The Jordan–Wigner solution of the XY model on a pentagon

Each site has a spin ½ with Pauli matrices X, Y, Z, and a string is a product of these. Enclose the lowest eigenvalue E₀ of
  (a) H = X₁X₂ + X₂X₃ + X₃X₄ + X₄X₅ + X₁X₅ + Y₁Y₂ + Y₂Y₃ + Y₃Y₄ + Y₄Y₅ + Y₁Y₅
  (b) H = X₁X₂ + X₂X₃ + X₃X₄ + X₄X₅ + X₁X₅ + 2Y₁Y₂ + 2Y₂Y₃ + 2Y₃Y₄ + 2Y₄Y₅ + 2Y₁Y₅

Bounds, including intermediate ones, are rounded outwards (lower ones down, upper ones up). Percentages come from the rounded numbers as printed.

(a) Let aⱼ = Z₁⋯Zⱼ₋₁Xⱼ and bⱼ = Z₁⋯Zⱼ₋₁Yⱼ, which all anticommute and square to 1. The parity Π = Z₁Z₂Z₃Z₄Z₅ commutes with H. Then X₁X₂ = ia₂b₁, X₂X₃ = ia₃b₂, X₃X₄ = ia₄b₃, X₄X₅ = ia₅b₄, X₁X₅ = −ia₁b₅Π, Y₁Y₂ = ia₁b₂, Y₂Y₃ = ia₂b₃, Y₃Y₄ = ia₃b₄, Y₄Y₅ = ia₄b₅, Y₁Y₅ = −ia₅b₁Π. So H = Σ Mⱼₖ iaⱼbₖ in each sector. Rotating the a's and the b's separately makes M diagonal, so the levels are Σ ±ε over its singular values ε. The level −Σε has Π = sign det M, and each change of a sign flips Π.

For Π = 1, M = [[0, 1, 0, 0, −1], [1, 0, 1, 0, 0], [0, 1, 0, 1, 0], [0, 0, 1, 0, 1], [−1, 0, 0, 1, 0]] and MMᵀ = [[2, 0, 1, −1, 0], [0, 2, 0, 1, −1], [1, 0, 2, 0, 1], [−1, 1, 0, 2, 0], [0, −1, 1, 0, 2]], with characteristic polynomial x⁵ − 10x⁴ + 35x³ − 50x² + 25x − 4 = (x − 4)(x² − 3x + 1)². Its roots x = ε² give
  ε² = 4, so ε = 2
  ε² = 3/2 − √5/2, so 0.618 < ε < 0.619, twice
  ε² = 3/2 + √5/2, so 1.618 < ε < 1.619, twice
As det M = −2, the lowest mode must be excited. The lowest level is at least −0.619 − 1.619 − 1.619 − 2 + 0.618 = −5.239 and at most −5.235.

For Π = −1, M = [[0, 1, 0, 0, 1], [1, 0, 1, 0, 0], [0, 1, 0, 1, 0], [0, 0, 1, 0, 1], [1, 0, 0, 1, 0]] and MMᵀ = [[2, 0, 1, 1, 0], [0, 2, 0, 1, 1], [1, 0, 2, 0, 1], [1, 1, 0, 2, 0], [0, 1, 1, 0, 2]], with characteristic polynomial x⁵ − 10x⁴ + 35x³ − 50x² + 25x − 4 = (x − 4)(x² − 3x + 1)². Its roots x = ε² give
  ε² = 4, so ε = 2
  ε² = 3/2 − √5/2, so 0.618 < ε < 0.619, twice
  ε² = 3/2 + √5/2, so 1.618 < ε < 1.619, twice
As det M = 2, the lowest mode must be excited. The lowest level is at least −0.619 − 1.619 − 1.619 − 2 + 0.618 = −5.239 and at most −5.235.

So −5.239 ≤ E₀ ≤ −5.235, and these bounds do not separate the two parities. The term-by-term bound, −10, is 91% deeper than this lower bound.

(b) For Π = 1, M = [[0, 2, 0, 0, −1], [1, 0, 2, 0, 0], [0, 1, 0, 2, 0], [0, 0, 1, 0, 2], [−2, 0, 0, 1, 0]] and MMᵀ = [[5, 0, 2, −2, 0], [0, 5, 0, 2, −2], [2, 0, 5, 0, 2], [−2, 2, 0, 5, 0], [0, −2, 2, 0, 5]], with characteristic polynomial x⁵ − 25x⁴ + 230x³ − 950x² + 1705x − 1089 = (x − 9)(x² − 8x + 11)². Its roots x = ε² give
  ε² = 9, so ε = 3
  ε² = 4 − √5, so 1.328 < ε < 1.329, twice
  ε² = 4 + √5, so 2.497 < ε < 2.498, twice
As det M = −33, the lowest mode must be excited. The lowest level is at least −1.329 − 2.498 − 2.498 − 3 + 1.328 = −7.997 and at most −7.993.

For Π = −1, M = [[0, 2, 0, 0, 1], [1, 0, 2, 0, 0], [0, 1, 0, 2, 0], [0, 0, 1, 0, 2], [2, 0, 0, 1, 0]] and MMᵀ = [[5, 0, 2, 2, 0], [0, 5, 0, 2, 2], [2, 0, 5, 0, 2], [2, 2, 0, 5, 0], [0, 2, 2, 0, 5]], with characteristic polynomial x⁵ − 25x⁴ + 230x³ − 950x² + 1705x − 1089 = (x − 9)(x² − 8x + 11)². Its roots x = ε² give
  ε² = 9, so ε = 3
  ε² = 4 − √5, so 1.328 < ε < 1.329, twice
  ε² = 4 + √5, so 2.497 < ε < 2.498, twice
As det M = 33, the lowest mode must be excited. The lowest level is at least −1.329 − 2.498 − 2.498 − 3 + 1.328 = −7.997 and at most −7.993.

So −7.997 ≤ E₀ ≤ −7.993, and these bounds do not separate the two parities. The term-by-term bound, −15, is 88% deeper than this lower bound.